Sturmian bounds for H₆⁵⁺ as a piece of the body-centred cubic lattice

Nuclei 1–6, each of charge 1, are fixed at (0,1,0), (1,0,1), (2,1,0), (2,3,0), (3,0,1) and (3,2,1), in units of 3/√3. An electron in ℝ³, at distances r₁, …, r₆ from them, has H = −½Δ − 1/r₁ − … − 1/r₆ in atomic units. We enclose its ground energy E.

Bounds are rounded outwards (lower ones down, upper ones up), and the ratios Mv/v up for E's lower bound and down for its upper one. Gaps and percentages of −E come from the printed bounds.

The point group Cs makes the sites within {1,4} and {2,6} equivalent. The table gives the distances Rᵢⱼ, the potential of the other charges Zⱼ, and ⟨H⟩ (rounded up) in each nucleus's own 1s orbital. Distances, overlaps and matrices are shown rounded, but used unrounded.
site | to 1 | to 2 | to 3 | to 4 | to 5 | to 6 | Σ Zⱼ/Rᵢⱼ | 1s energy
1 | 0 | 3 | 3.46 | 4.90 | 5.74 | 5.74 | 1.17 | −1.66
2 | 3 | 0 | 3 | 5.74 | 3.46 | 4.90 | 1.33 | −1.82
3 | 3.46 | 3 | 0 | 3.46 | 3 | 3 | 1.58 | −2.06
5 | 5.74 | 3.46 | 3 | 5.74 | 0 | 3.46 | 1.26 | −1.75
Site 3 gives E ≤ −2.06, and merging all 6 units of charge gives E ≥ −18.

In the inner product of −½Δ + k²/2, k/rᵢ = Σₙ Pᵢₙ/n, where Pᵢₙ projects on the n² Sturmians of shell n about site i (hydrogen orbitals, all with exponent k). So H ≥ −k²/2 exactly when K = Σ ZᵢPᵢₙ/n is at most k (Birman–Schwinger). Past shell N, replacing 1/n by 1/(N+1) raises K and gives a lower bound on E, while replacing it by 0 gives an upper bound. As Σₙ Pᵢₙ = 1, either leaves a finite matrix.

For N = 1, K ≤ 3 + ½Σ ZᵢPᵢ₁, and that sum's nonzero eigenvalues are those of Mᵢⱼ = S(Rᵢⱼ)Zⱼ, with the overlap S(R) = (1+kR)e^(−kR). For a positive v, the top one lies between the least and greatest (Mv)ᵢ/vᵢ (Collatz–Wielandt). At k = 3.55, S(3) = 0.00028 and the rest are under 0.0005. With v = 1 the greatest ratio is 1.001. So K ≤ 3 + 1.001/2 ≤ 3.55, and E ≥ −6.30125.
For the upper bound, K ≥ Σ ZᵢPᵢ₁. At k = 1.27, S(3) = 0.107, S(3.46) = 0.066, S(4.90) = 0.014 and S(5.74) = 0.0056. Here are M, with its columns summed over equivalent sites, and a v:
M | 1,4 | 2,6 | 3 | 5 | v | Mv/v
1 | 1.014 | 0.112 | 0.066 | 0.006 | 2 | 1.323
2 | 0.112 | 1.014 | 0.107 | 0.066 | 3 | 1.297
3 | 0.133 | 0.213 | 1 | 0.107 | 4 | 1.306
5 | 0.011 | 0.133 | 0.107 | 1 | 3 | 1.282
So K reaches 1.282 ≥ 1.27, and E ≤ −0.80645.

More shells, with k tuned, give these bounds in interval arithmetic. Only functions invariant under Cs are needed, as the ground state is positive.
N | functions | tail 6/(N+1) | lower | upper | gap/(−E) | time
1 | 4 | 3 | −6.13 | −0.82 | 248% | 20 ms
2 | 18 | 2 | −3.57 | −1.15 | 113% | 20 ms
3 | 48 | 3/2 | −2.62 | −1.52 | 51% | 20 ms
4 | 100 | 6/5 | −2.29 | −1.82 | 22% | 30 ms
6 | 294 | 6/7 | −2.176 | −2.102 | 3.5% | 90 ms
8 | 648 | 2/3 | −2.159 | −2.130 | 1.4% | 0.3 s
11 | 1584 | 1/2 | −2.152 | −2.140 | 0.56% | 2.6 s
From N = 6 to 11 the gap falls like N^−3.0. The upper bound passes site 3's −2.06 by N = 6. An uncertified Ritz calculation in 294 Gaussians gives −2.147.

A cut only misprices the weight beyond it. Here, uncertified, are the N = 11 trial state's weights ⟨Pᵢₙ⟩ in percent, the Gaussians' ⟨1/rᵢ⟩ = −∂E/∂Zᵢ, and the same derivative of the N = 2 lower bound.
site | n=1 | 2 | 3 | 4 | 5 | 6 | 7 | n>7 | ⟨1/rᵢ⟩ | at N=2
1 | 1.2 | 3.6 | 11.9 | 25.4 | 29.4 | 17.1 | 5.3 | 6.1 | 0.292 | 0.999
2 | 5.9 | 11.2 | 22.1 | 29.6 | 19.8 | 5.7 | 1.9 | 3.8 | 0.399 | 1.19
3 | 44.0 | 31.4 | 15.2 | 6.2 | 1.7 | 0.5 | 0.4 | 0.6 | 0.845 | 1.52
5 | 4.1 | 9.8 | 23.0 | 32.6 | 20.5 | 4.8 | 1.6 | 3.6 | 0.380 | 1.12
So ⟨−½Δ⟩ ≈ −2.147 + 2×0.292 + 2×0.399 + 0.845 + 0.380 ≈ 0.46. Cutting only some sites from 8 shells to 2 drops the lower bound from −2.159 to −2.557 for {1,4} (19% of −E), −2.433 for {2,6} (13%), −2.283 for {5} (5.8%) and −2.186 for {3} (1.3%).

Taking one nucleus away, with the others fixed, releases its repulsion less the rise in E:
removed | N | new E | repulsion lost | net energy released
1 | 8 | [−1.891, −1.868] | [1.174, 1.175] | [0.890, 0.926]
2 | 8 | [−1.834, −1.808] | [1.333, 1.334] | [0.989, 1.028]
3 | 10 | [−1.615, −1.594] | [1.577, 1.578] | [1.019, 1.053]
5 | 10 | [−1.824, −1.810] | [1.258, 1.259] | [0.916, 0.943]
These bounds don't decide whether losing 2 or 3 releases most.